A moment hierarchy for spins 2 on a tube of 3 stacked pentagons

All 15 sites have spin s = 2. H = Σ J Sᵢ·Sⱼ over 25 bonds:
J = 4 on 6–7, 6–10, 7–8, 8–9, 9–10
J = 2 on 1–6, 2–7, 3–8, 4–9, 5–10, 6–11, 7–12, 8–13, 9–14, 10–15
J = 1 on 1–2, 1–5, 2–3, 3–4, 4–5, 11–12, 11–15, 12–13, 13–14, 14–15
It has 3.1×10¹⁰ states and 20 site symmetries. Enclose its ground-state energy E₀.

Bounds, including those in the coupled state's steps, are rounded outwards (lower ones down, upper ones up). Gaps and percentages come from the printed bounds.

Luttinger–Tisza. As a matrix, J + diag(μ) ⪰ 0 for μ = 3.62 on {1…5,11…15} and 10.47 on {6…10}. Then H + ½Σ μSᵢ² is a sum of squares, and E₀ ≥ −½Σ μ s(s+1) = −½(10×3.62×6 + 5×10.47×6) ≥ −265.65. With s² instead, unentangled states have ⟨H⟩ ≥ −177.10.

Or split H into solvable pieces and their symmetry images, and add up the minima. S(A) sums the spins on the sites A:
  2 S₆·S(1,7,10,11) ≥ −2×2×(8 + 1) = −36; likewise S₇·S(2,6,8,12), S₈·S(3,7,9,13), S₉·S(4,8,10,14) and S₁₀·S(5,6,9,15)
  0.5 S₁·S(2,5) ≥ −0.5×2×(4 + 1) = −5 [10 images]
Pairs in several pieces get their full J: 2×0.5 = 1 on 1–2; 2×2 = 4 on 6–7 (and pairs equivalent by symmetry). So E₀ ≥ −5×36 − 10×5 = −230. Luttinger–Tisza's optimum would make 2 S₆·S(1,7,10,11) ≈ −43.4, below its minimum.

From above, couple spins of sizes a and b to c (a ⊗ b → c), step by step. In a coupled state Sᵢ acts as gᵢS(A) (projection theorem), with g = 1 at first. Joining A to B adds the energy K times the product S(A)·S(B), where K = Σ J gᵢgⱼ over the bonds between them:
  Align S(2,6) to 4: g = 1/2.
  Align S(3,7,13) to 6: g = 1/3.
  Align S(4,8) to 4: g = 1/2.
  Align S(5,9) to 4: g = 1/2.
  Align S(10,14) to 4: g = 1/2.
  S(10,14) with S₁₅, 4 ⊗ 2 → 2: product (6 − 20 − 6)/2 = −10, K = 2×(1/2) + 1×(1/2) = 1.5, energy −15; g scales by (20 − 10)/6 = 5/3 and −2/3.
  S(5,9) with S(10,14,15), 4 ⊗ 2 → 2: product (6 − 20 − 6)/2 = −10, K = 2×2×(1/2)×(5/6) + 4×(1/2)×(5/6) = 10/3, energy −100/3; g scales by (20 − 10)/6 = 5/3 and −2/3.
  S(4,8) with S(5,9,10,14,15), 4 ⊗ 2 → 2: product (6 − 20 − 6)/2 = −10, K = 1×(1/2)×(5/6) + 2×(1/2)×(5/6) + 4×(1/2)×(5/6) = 35/12, energy −175/6; g scales by (20 − 10)/6 = 5/3 and −2/3.
  S(3,7,13) with S(4,5,8,9,10,14,15), 6 ⊗ 2 → 4: product (20 − 42 − 6)/2 = −14, K = 1×(1/3)×(5/6) + 2×2×(1/3)×(5/6) + 4×(1/3)×(5/6) + 1×(1/3)×(10/27) = 425/162, energy −2975/81; g scales by (42 − 14)/20 = 7/5 and −2/5.
  S(3,4,5,7,8,9,10,13,14,15) with S₁₁, 4 ⊗ 2 → 6: product (42 − 20 − 6)/2 = 8, K = 1×(16/135) = 16/135, energy 128/135; g scales by (20 + 8)/42 = 2/3 and 1/3.
  S(3,4,5,7…11,13,14,15) with S₁₂, 6 ⊗ 2 → 4: product (20 − 42 − 6)/2 = −14, K = 2×(14/45) + 1×(1/3) + 1×(14/45) = 19/15, energy −266/15; g scales by (42 − 14)/20 = 7/5 and −2/5.
  S₁ with S(3,4,5,7…15), 2 ⊗ 4 → 6: product (42 − 6 − 20)/2 = 8, K = 1×(28/135) = 28/135, energy 224/135; g scales by (6 + 8)/42 = 1/3 and 2/3.
  S(1,3,4,5,7…15) with S(2,6), 6 ⊗ 4 → 2: product (6 − 42 − 20)/2 = −28, K = 1×(1/3)×(1/2) + 2×(1/3)×(1/2) + 1×(196/675)×(1/2) + 2×(196/675)×(1/2) + 4×(196/675)×(1/2) + 4×(−112/1215)×(1/2) + 2×(14/45)×(1/2) > 1.6430, energy < −46.00.
So E₀ ≤ −15 − 100/3 − 175/6 − 2975/81 + 128/135 − 266/15 + 224/135 − 46.00 < −175.35, with S = 2.

Matrix-product states of spin 0 keeping 10, 30, 100 and 300 multiplets (22 s) certify E₀ ≤ −190.79, −198.36, −199.80 and −199.90. From below, minimize ⟨H⟩ over moments that obey ⟨O†O⟩ ≥ 0 for O in a growing span of operators, and two commutator conditions that any ground state meets. Quadratics are Sᵢ·Sⱼ, Sᵢ×Sⱼ and the symmetric traceless tensors SᵢᵃSⱼᵇ (also with i = j). Gaps are relative to the best trial energy, −199.90:
  the identity and the 15 spins, which is Luttinger–Tisza with the best μ (10 moments, <0.1 s): E₀ ≥ −265.63, gap 33%
  + quadratics on the 25 bonds (96 moments, <0.1 s): E₀ ≥ −204.52, gap 2.3%
  + quadratics on 65 pairs within distance 2 (286 moments, 0.2 s): E₀ ≥ −203.25, gap 1.7%
  + quadratics on all 105 pairs (339 moments, 0.7 s): E₀ ≥ −202.40, gap 1.3%
  + ⟨[H, Sᵢ·Sⱼ×Sₖ]⟩ = 0 (339 moments, 0.5 s): E₀ ≥ −202.23, gap 1.2%
  + ⟨[O†, [H, O]]⟩ ≥ 0 (339 moments, 2 s): E₀ ≥ −201.78, gap 0.94%
  + Sᵢ(Sⱼ·Sₖ) and Sᵢ·Sⱼ×Sₖ on connected sites (1641 moments, 7 s): E₀ ≥ −200.21, gap 0.16%
So −13.348 ≤ E₀/15 ≤ −13.326. Entanglement gains at least −177.1 + 199.9 = 22.8, and the enclosure's width, 0.31, is 1.4% of that.

The quadratics gain 63.23 in reaching −202.40. That bound falls to −208.32 (9% of the gain lost) without Sᵢ·Sⱼ, falls to −244.94 (67% of the gain lost) without Sᵢ×Sⱼ and falls to −202.43 (under 1% of the gain lost) without the tensors.

Uncertified mean ⟨Sᵢ·Sⱼ⟩ in the last relaxation (trial state in brackets), for 95 of the 105 pairs:
  distance 1: −3.79 (−3.78) on 10 pairs like 1–2, −4.43 (−4.43) on 10 pairs like 1–6, −3.68 (−3.67) on 5 pairs like 6–7
  distance 2: 1.21 (1.20) on 10 pairs like 1–3, 3.14 (3.14) on 20 pairs like 1–7, 3.84 (3.85) on 5 pairs like 1–11, 1.19 (1.18) on 5 pairs like 6–8
  distance 3: −1.18 (−1.18) on 20 pairs like 1–8
  distance 4: 1.16 (1.16) on 10 pairs like 1–13
The pieces' gap of 15% arises as the trial state's unrounded correlations give 2 S₆·S(1,7,10,11) ≈ −32.4 against −36 and 0.5 S₁·S(2,5) ≈ −3.8 against −5.

With ⟨H⟩ at most the trial energy, quadratics and commutators certify that in any ground state ⟨Sᵢ·Sⱼ⟩, averaged over the 5 pairs like 6–7, is in [−3.82, −3.57], out of [−6, 4]. Likewise S(S+1) ≤ 7.3, so the total spin is at most 2.